Local energies of the spin-½ Ising bond-alternating chain with a field along x and a field along z

Each cell n ∈ ℤ has spins aₙ and bₙ of length ½ (ħ = 1), and

H = Σₙ [aᶻₙbᶻₙ + 1.5 bᶻₙaᶻₙ₊₁ − 0.75 (aˣₙ + bˣₙ) − 0.5 (aᶻₙ + bᶻₙ)].

Bound the ground-state energy per cell, e, by Barta's inequality with Jastrow functions.

Bounds are rounded outwards (lower ones down, upper ones and ⟨H⟩ up), but a fraction's decimal after ≈ is rounded to the nearest. Gaps come from the printed bounds.

No off-diagonal element in the z basis is positive. The ground state is then nonnegative, so for any ψ > 0, e is an average of the local energy Hψ/ψ per cell over configurations, and at least its minimum. A pattern lists the sites in the order a₁, b₁, a₂, … and repeats.

For ψ = 1 the local energy is −0.625 on ↑↑, −1.375 on ↑↓, 0.375 on ↓↓, −1 on ↑↑↑↓, −1.125 on ↑↑↑↓↑↓ and −25/24 on ↑↑↓↑↓↓, and a search of all patterns finds nothing lower than −1.375.

For ψ = Πₙ u^(aᶻₙ + bᶻₙ) v^(2 (aᶻₙbᶻₙ + bᶻₙaᶻₙ₊₁)), lowering aᶻₙ multiplies ψ by u⁻¹ v^(−2bᶻₙ₋₁ − 2bᶻₙ); lowering bᶻₙ, by u⁻¹ v^(−2aᶻₙ − 2aᶻₙ₊₁) (with the values before the move).

pattern | local energy | at u = 4/3, v = 5/7
↑↑ | 0.125 − 0.75u⁻¹v⁻² | −0.9775
↑↓ | −0.625 − 0.375(u⁻¹v² + uv²) | −1.0236
↓↓ | 1.125 − 0.75uv⁻² | −0.8350
↑↑↑↓ | −0.25 − 0.1875(u⁻¹v⁻² + uv²) − 0.375u⁻¹ | −0.9344
↑↑↑↓↑↓ | −0.375 − 0.125(u⁻¹v⁻² + u⁻¹v²) − 0.25(u⁻¹ + uv²) | −0.9641

Each piece of the local energy depends on at most three consecutive spins, so a configuration is a path through overlapping words, and the lowest is a cycle. The table shows a few, including the lowest from a search of them all, the pattern ↑↓, so e ≥ −1605/1568 ≈ −1.0236.

For ψ = Πₙ u^(aᶻₙ + bᶻₙ) v^(2 aᶻₙbᶻₙ) w^(2 (aᶻₙaᶻₙ₊₁ + bᶻₙbᶻₙ₊₁)) t^(2 bᶻₙaᶻₙ₊₁), lowering aᶻₙ multiplies ψ by u⁻¹ v^(−2bᶻₙ) w^(−2aᶻₙ₋₁ − 2aᶻₙ₊₁) t^(−2bᶻₙ₋₁); lowering bᶻₙ, by u⁻¹ v^(−2aᶻₙ) w^(−2bᶻₙ₋₁ − 2bᶻₙ₊₁) t^(−2aᶻₙ₊₁).

pattern | local energy | at u = 11/8, v = 8/11, w = 15/14, t = 2/3
↑↑ | 0.125 − 0.75u⁻¹v⁻¹w⁻²t⁻¹ | −0.8550
↑↓ | −0.625 − 0.375(u⁻¹vw⁻²t + uvw⁻²t) | −0.9580
↓↓ | 1.125 − 0.75uv⁻¹w⁻²t⁻¹ | −0.7278
↑↑↑↓ | −0.25 − 0.1875(u⁻¹v⁻¹w⁻²t + u⁻¹v⁻¹w²t⁻¹ + u⁻¹vw⁻²t⁻¹ + uvw²t) | −0.9548
↑↑↓↓ | −0.125 − 0.375(u⁻¹v⁻¹w²t + uv⁻¹w²t) | −0.9546
↑↑↑↑↓↓ | −1/24 − 0.25(u⁻¹v⁻¹t⁻¹ + u⁻¹v⁻¹t + uv⁻¹w²t) | −0.9451

With words of five spins, the search finds no cycle below the pattern ↑↓, so e ≥ −0.9580.

A matrix-product state of bond dimension 16 gives e ≤ −0.9297. Each row below optimizes one factor for every product of z components of its type. Distances count places in the order above. The factors printed above were simplified, so a row of the same type can do better. A gap is the distance to −0.9297 as a fraction of |e| ≈ 0.9297.

products | factors | e ≥ | gap | some lowest patterns | ⟨H⟩ in ψ | time
one site | 2 | −1.375 | 48% | ↑↓, ↓↑ | −0.74999 | 0.01 s
pairs, distance ≤ 1 | 4 | −1.006 | 8.2% | ↑↑, ↑↓, ↓↑ | −0.9200 | 0.01 s
pairs, distance ≤ 2 | 6 | −0.954 | 2.6% | ↑↓, ↓↑, ↑↑↑↓ | −0.9278 | 0.02 s
pairs, distance ≤ 3 | 8 | −0.949 | 2.1% | ↑↓, ↓↑, ↑↑↑↓ | −0.9286 | 0.05 s
pairs, distance ≤ 4 | 10 | −0.945 | 1.6% | ↑↓, ↓↑, ↑↑↑↓ | −0.92887 | 0.07 s
pairs, distance ≤ 5 | 12 | −0.944 | 1.5% | ↑↓, ↓↑, ↓↓ | −0.92880 | 0.2 s
pairs, distance ≤ 6 | 14 | −0.944 | 1.5% | ↑↑↑↓, ↑↑↓↑, ↑↑↑↓↑↓ | not computed | 0.6 s
degree ≤ 4, distance ≤ 2 | 8 | −0.951 | 2.3% | ↑↑, ↑↓, ↓↑ | −0.9283 | 0.03 s
degree ≤ 4, distance ≤ 3 | 16 | −0.942 | 1.3% | ↑↑, ↑↓, ↓↑ | −0.92926 | 0.2 s

So local energies and that state give −0.942 ≤ e ≤ −0.9297. The lower bound comes from the optimized factors of the row “degree ≤ 4, distance ≤ 3”, by a separate certificate that is not printed. For comparison, locally translation-invariant density matrices on seven spins give e ≥ −0.9314 (0.4 s), a gap of 0.0017, which is 7.2 times narrower than the 0.0123 of local energies. Altogether, with those density matrices, −0.9314 ≤ e ≤ −0.9297.